Two qubits with antisymmetric exchange, and one mode with transverse coupling

With Pauli matrices X, Y, Z and an untruncated oscillator a, in units of a's quantum,
H = 0.5(Z₁ + Z₂) − 0.5(X₁Z₂ − Z₁X₂) + a†a + (X₁ + 0.5X₂)(a + a†).
Bound the ground energy E from below, by sums of squares and by constraints on the ground state's moments.

Bounds are rounded outwards (lower ones down, upper ones up). Gaps and percentages come from the printed numbers, unless stated otherwise.

H is real. A Ritz state with up to 16 quanta gives E ≤ −2.60233, which is S ≈ 1.19 below the uncoupled level at −1.414. Dropping the square A†A with A = X₁ + 0.5X₂ + a leaves −1.25 + 0.5(Z₁ + Z₂) − X₁X₂ − 0.5(X₁Z₂ − Z₁X₂), so E ≥ −2.9821, a gap of 0.32 S.

Any other squares A†A may be dropped too, if what remains acts on the qubits alone. Letting A combine a, a† and qubit operators of the same symmetry gives −2.6558, closing 86% of that gap. Further terms in A, the best pair first, with the runners-up in brackets:
X₁X₂a and X₁X₂a†: −2.6270, 94% closed (in their place, the pair with Z₁a would reach about −2.6331 and that with Z₁X₂a −2.6331).
iY₂a and iY₂a†: −2.6169, 96% closed (in their place, the pair with Z₂a would reach about −2.6169 and that with iX₁Y₂a −2.6169).
iY₁a and iY₁a†: −2.6108, 98% closed (in their place, the pair with Z₁X₂a would reach about −2.6110 and that with Z₁a −2.6120).
Z₁a and Z₁a†: −2.6054, 99% closed (in their place, the pair with iY₁X₂a would reach about −2.6055 and that with X₁a −2.6085).

Pruned and rounded, such a certificate is H = R + Σ Qᵢⱼvᵢ†vⱼ, with Q positive semidefinite and given by its lower triangle:
v = (X₁, iY₁, X₂, iY₂, iY₁X₂, a, a†, X₁X₂a, X₁X₂a†),
Q = [0.792; −0.177, 0.055; 0.493, −0.114, 0.49; −0.239, 0.074, −0.154, 0.101; −0.153, 0.047, −0.099, 0.064, 0.042; 0.503, −0.092, 0.251, −0.125, −0.08, 0.366; 0.279, −0.092, 0.187, −0.125, −0.08, 0.135, 0.16; 0.321, −0.078, 0.404, −0.105, −0.067, 0.132, 0.131, 0.36; −0.259, 0.078, −0.186, 0.105, 0.067, −0.131, −0.132, −0.135, 0.114].
Expanding reproduces H's terms with oscillators, for example:
X₁a: 0.503 + 0.279 + 0.404 − 0.186 = 1
X₂a: 0.321 − 0.259 + 0.251 + 0.187 = 0.5
a†a: 0.366 + 0.16 + 0.36 + 0.114 = 1
iY₁a: 0.092 − 0.092 = 0
Z₁a: 0.067 − 0.067 = 0
iY₂a: 0.125 − 0.125 = 0
X₁Z₂a: 0.105 − 0.105 = 0
iY₁X₂a: 0.08 − 0.08 = 0
Z₁X₂a: 0.078 − 0.078 = 0
a²: 0.135 − 0.135 = 0
What remains is R = −1.754 + 0.146Z₁ − 0.094X₂ + 0.192Z₂ − 0.722X₁X₂ − 0.5X₁Z₂ − 0.148Y₁Y₂ + 0.194Z₁X₂, whose lowest eigenvalue gives E ≥ −2.689. This short version closes 77% of the first gap.

Allowing every A that is linear in the oscillator is the same as minimizing ⟨H⟩ over moments of degree 2 with all ⟨A†A⟩ ≥ 0, and gives −2.6054. An eigenstate also has ⟨[H, O]⟩ = 0, which that optimum violates. Of the most violated cases, these four gain most, with shares from unrounded bounds:
[H, X₁a] = −1 − 0.5X₁X₂ − X₁a + iY₁a + iY₁X₂a has the mean 0.011. Imposed alone, it closes 4.0% of what is left.
[H, X₂a²] = −a − 2X₁X₂a − 2X₂a² + iY₂a² − iX₁Y₂a² has the mean 0.046. Imposed alone, it closes 3.8% of what is left.
[H, X₁X₂a²] = −X₁a − 2X₂a + i(Y₁a² − Y₂a²) − 2X₁X₂a² + i(X₁Y₂a² + Y₁X₂a²) has the mean −0.047. Imposed alone, it closes 3.8% of what is left.
[H, Z₂a] = −0.5iY₂ − X₁Z₂ − Z₂a − iZ₁Y₂a − i(Y₂a² + Y₂a†a) has the mean −0.013. Imposed alone, it closes 2.0% of what is left.
A ground state has ⟨O†[H, O]⟩ ≥ 0 as well, since O cannot lower its energy. One case limits the fourth moment:
O = a²: ⟨2X₁a†²a + X₂a†²a + 2a†²a²⟩ ≤ 0.

In the table O runs over the products whose commutator fits the degree, and ⟨Oᵢ†[H, Oⱼ]⟩ is a positive matrix. A row keeps the bound from a subset of its constraints if that came out higher.
constraints | moments | lower bound | gap/S | time
degree 2: squares | 51 | −2.6054 | 0.0026 | 20 ms
and [H, O] | 51 | −2.60251 | 1.5e-4 | 20 ms
and O†[H, O] | 51 | −2.60251 | 1.5e-4 | 50 ms
degree 4: squares alone | 125 | −2.6054 | 0.0026 | 70 ms
and O†[H, O] for O = a² | 125 | −2.6035 | 9.8e-4 | 50 ms
and [H, O] | 125 | −2.60245 | 1.0e-4 | 70 ms
and O†[H, O] | 125 | −2.60245* | 1.0e-4 | 0.3 s
*Proved, but the solver was too inaccurate to tell whether these constraints give more.
Squares of degree 4 alone gain nothing, as their quartic terms cannot cancel. The solver's residuals are bounded with the ground state's ‖aᵏψ‖ ≤ 1.5ᵏ, which follows from taking those powers for O. Maximizing ⟨H⟩ under the last row's constraints gives E ≤ −2.5987 with no trial state.

With ⟨H⟩ held below the Ritz bound, the sixth row encloses these moments of the equal mixture of ground states:
moment | first row's optimum (uncertified) | proved
⟨Z₁⟩ | −0.062 | [−0.052, −0.045]
⟨Z₂⟩ | −0.615 | [−0.629, −0.623]
⟨X₁Z₂⟩ | 0.615 | [0.623, 0.629]
⟨Z₁X₂⟩ | −0.062 | [−0.052, −0.045]
⟨X₁a⟩ | −1.346 | [−1.354, −1.347]
⟨X₂a⟩ | −1.081 | [−1.083, −1.079]
⟨a²⟩ | 1.886 | [1.886, 1.895]
⟨a†a⟩ | 1.844 | [1.84, 1.87]